The minimal polynomial of five Pauli strings on two qubits

Each site has a spin ½ with Pauli matrices X, Y, Z, and a string is a product of these. Without writing a matrix, find the lowest eigenvalue E₀ of
  (a) H = −X₂ + 2Z₁X₂ + X₁Z₂ − Y₁Z₂ − X₁Y₂
  (b) H = X₂ − Z₁X₂ − X₁Z₂ + Y₁Z₂ − X₁Y₂
  (c) H = −X₂ − 2Z₁X₂ + X₁Z₂ + Y₁Z₂ − X₁Y₂
  (d) H = −2X₂ + 2Z₁X₂ + 2X₁Z₂ − 2Y₁Z₂ − X₁Y₂

(a) In H², only commuting pairs leave cross terms:
  2(−X₂)(2Z₁X₂) = −4Z₁
  2(2Z₁X₂)(X₁Z₂) = 4Y₁Y₂
  2(2Z₁X₂)(−Y₁Z₂) = 4X₁Y₂
  2(2Z₁X₂)(−X₁Y₂) = 4Y₁Z₂
  2(−Y₁Z₂)(−X₁Y₂) = −2Z₁X₂
Multiplying on,
  H² = 8 − 4Z₁ + 4X₁Y₂ + 4Y₁Y₂ + 4Y₁Z₂ − 2Z₁X₂
  H³ = −12 − 16X₂ + 32Z₁X₂ + 16X₁Z₂ − 18Y₁Z₂ − 18X₁Y₂ − 2Y₁Y₂ + 2Z₁
  H⁴ = 132 − 64Z₁ + 80X₁Y₂ + 64Y₁Y₂ − 16X₁Z₂ + 80Y₁Z₂ + 16X₂ − 64Z₁X₂

Try H⁴ = a + bH + cH² + dH³. Four of the coefficients require
  X₂: −b − 16d = 16
  Z₁: −4c + 2d = −64
  constant: a + 8c − 12d = 132
  Z₁X₂: 2b − 2c + 32d = −64
The only solution is a = 4, b = −16, c = 16, d = 0, and it fits every string. No lower degree works, so the eigenvalues are exactly the roots of x⁴ − 16x² + 16x − 4 = (x² + 4x − 2)(x² − 4x + 2). The factor x² + 4x − 2 first vanishes at −2 − √6 ≈ −4.45 and x² − 4x + 2 first vanishes at 2 − √2 ≈ 0.59. The lowest root is −2 − √6 ≈ −4.4495.

Dividing out that root leaves q(x) = x³ + (−2 − √6)x² + (−6 + 4√6)x + 4 − 2√6, with q(E₀) = −96 − 40√6, and the projector on the lowest level is
  q(H)/q(E₀) = (1/4)[1 + (√6/6)X₂ − Z₁X₂ − (√6/6)X₁Z₂ + (√6/3)Y₁Z₂ + (√6/3)X₁Y₂ − (√6/6)Z₁ + (√6/6)Y₁Y₂].
Its trace is 4·(1/4) = 1, the number of ground states, and each coefficient in the bracket is that string's mean over them. As a check, ⟨H⟩ = −√6/6 + 2·(−1) − √6/6 − √6/3 − √6/3 = −2 − √6.

(b) The cross terms are
  2(X₂)(−Z₁X₂) = −2Z₁
  2(−Z₁X₂)(−X₁Z₂) = 2Y₁Y₂
  2(−Z₁X₂)(Y₁Z₂) = 2X₁Y₂
  2(−Z₁X₂)(−X₁Y₂) = −2Y₁Z₂
  2(Y₁Z₂)(−X₁Y₂) = 2Z₁X₂
Multiplying on,
  H² = 5 − 2Z₁ + 2X₁Y₂ + 2Y₁Y₂ − 2Y₁Z₂ + 2Z₁X₂
  H³ = −6 + 7X₂ − 13Z₁X₂ − 7X₁Z₂ + 9Y₁Z₂ − 9X₁Y₂ − 2Y₁Y₂ + 2Z₁
  H⁴ = 45 − 20Z₁ + 28X₁Y₂ + 20Y₁Y₂ + 8X₁Z₂ − 28Y₁Z₂ − 8X₂ + 28Z₁X₂

Try H⁴ = a + bH + cH² + dH³. Four of the coefficients require
  X₂: b + 7d = −8
  Z₁: −2c + 2d = −20
  constant: a + 5c − 6d = 45
  Z₁X₂: −b + 2c − 13d = 28
The only solution is a = −5, b = −8, c = 10, d = 0, which fits every string and gives x⁴ − 10x² + 8x + 5 = (x² + 2x − 5)(x² − 2x − 1). The factor x² + 2x − 5 first vanishes at −1 − √6 ≈ −3.45 and x² − 2x − 1 first vanishes at 1 − √2 ≈ −0.41. The lowest root is −1 − √6 ≈ −3.4495.

Now q(x) = x³ + (−1 − √6)x² + (−3 + 2√6)x − 1 + √6, with q(E₀) = −48 − 16√6, and
  q(H)/q(E₀) = (1/4)[1 − (√6/6)X₂ + Z₁X₂ + (√6/6)X₁Z₂ − (√6/3)Y₁Z₂ + (√6/3)X₁Y₂ − (√6/6)Z₁ + (√6/6)Y₁Y₂].
Its trace is 4·(1/4) = 1. As a check, ⟨H⟩ = −√6/6 − 1 − √6/6 − √6/3 − √6/3 = −1 − √6.

(c) The cross terms are
  2(−X₂)(−2Z₁X₂) = 4Z₁
  2(−2Z₁X₂)(X₁Z₂) = −4Y₁Y₂
  2(−2Z₁X₂)(Y₁Z₂) = 4X₁Y₂
  2(−2Z₁X₂)(−X₁Y₂) = −4Y₁Z₂
  2(Y₁Z₂)(−X₁Y₂) = 2Z₁X₂
Multiplying on,
  H² = 8 + 4Z₁ + 4X₁Y₂ − 4Y₁Y₂ − 4Y₁Z₂ + 2Z₁X₂
  H³ = −12 − 16X₂ − 32Z₁X₂ + 16X₁Z₂ + 18Y₁Z₂ − 18X₁Y₂ + 2Y₁Y₂ − 2Z₁
  H⁴ = 132 + 64Z₁ + 80X₁Y₂ − 64Y₁Y₂ − 16X₁Z₂ − 80Y₁Z₂ + 16X₂ + 64Z₁X₂

Try H⁴ = a + bH + cH² + dH³. Four of the coefficients require
  X₂: −b − 16d = 16
  Z₁: 4c − 2d = 64
  constant: a + 8c − 12d = 132
  Z₁X₂: −2b + 2c − 32d = 64
The only solution is a = 4, b = −16, c = 16, d = 0, which fits every string and gives x⁴ − 16x² + 16x − 4 = (x² + 4x − 2)(x² − 4x + 2). The factor x² + 4x − 2 first vanishes at −2 − √6 ≈ −4.45 and x² − 4x + 2 first vanishes at 2 − √2 ≈ 0.59. The lowest root is −2 − √6 ≈ −4.4495.

Now q(x) = x³ + (−2 − √6)x² + (−6 + 4√6)x + 4 − 2√6, with q(E₀) = −96 − 40√6, and
  q(H)/q(E₀) = (1/4)[1 + (√6/6)X₂ + Z₁X₂ − (√6/6)X₁Z₂ − (√6/3)Y₁Z₂ + (√6/3)X₁Y₂ + (√6/6)Z₁ − (√6/6)Y₁Y₂].
Its trace is 4·(1/4) = 1. As a check, ⟨H⟩ = −√6/6 − 2 − √6/6 − √6/3 − √6/3 = −2 − √6.

(d) The cross terms are
  2(−2X₂)(2Z₁X₂) = −8Z₁
  2(2Z₁X₂)(2X₁Z₂) = 8Y₁Y₂
  2(2Z₁X₂)(−2Y₁Z₂) = 8X₁Y₂
  2(2Z₁X₂)(−X₁Y₂) = 4Y₁Z₂
  2(−2Y₁Z₂)(−X₁Y₂) = −4Z₁X₂
Multiplying on,
  H² = 17 − 8Z₁ + 8X₁Y₂ + 8Y₁Y₂ + 4Y₁Z₂ − 4Z₁X₂
  H³ = −24 − 50X₂ + 86Z₁X₂ + 50X₁Z₂ − 54Y₁Z₂ − 33X₁Y₂ − 8Y₁Y₂ + 8Z₁
  H⁴ = 513 − 272Z₁ + 304X₁Y₂ + 272Y₁Y₂ − 64X₁Z₂ + 200Y₁Z₂ + 64X₂ − 200Z₁X₂

Try H⁴ = a + bH + cH² + dH³. Four of the coefficients require
  X₂: −2b − 50d = 64
  Z₁: −8c + 8d = −272
  constant: a + 17c − 24d = 513
  Z₁X₂: 2b − 4c + 86d = −200
The only solution is a = −65, b = −32, c = 34, d = 0, which fits every string and gives x⁴ − 34x² + 32x + 65 = (x − 5)(x + 1)(x² + 4x − 13). The lowest root is −2 − √17 ≈ −6.1231.

Now q(x) = x³ + (−2 − √17)x² + (−13 + 4√17)x − 10 + 5√17, with q(E₀) = −272 − 48√17, and
  q(H)/q(E₀) = (1/4)[1 + (2√17/17)X₂ − Z₁X₂ − (2√17/17)X₁Z₂ + (3√17/17)Y₁Z₂ + (3√17/17)X₁Y₂ − (2√17/17)Z₁ + (2√17/17)Y₁Y₂].
Its trace is 4·(1/4) = 1. As a check, ⟨H⟩ = −2·(2√17/17) + 2·(−1) + 2·(−2√17/17) − 2·(3√17/17) − 3√17/17 = −2 − √17.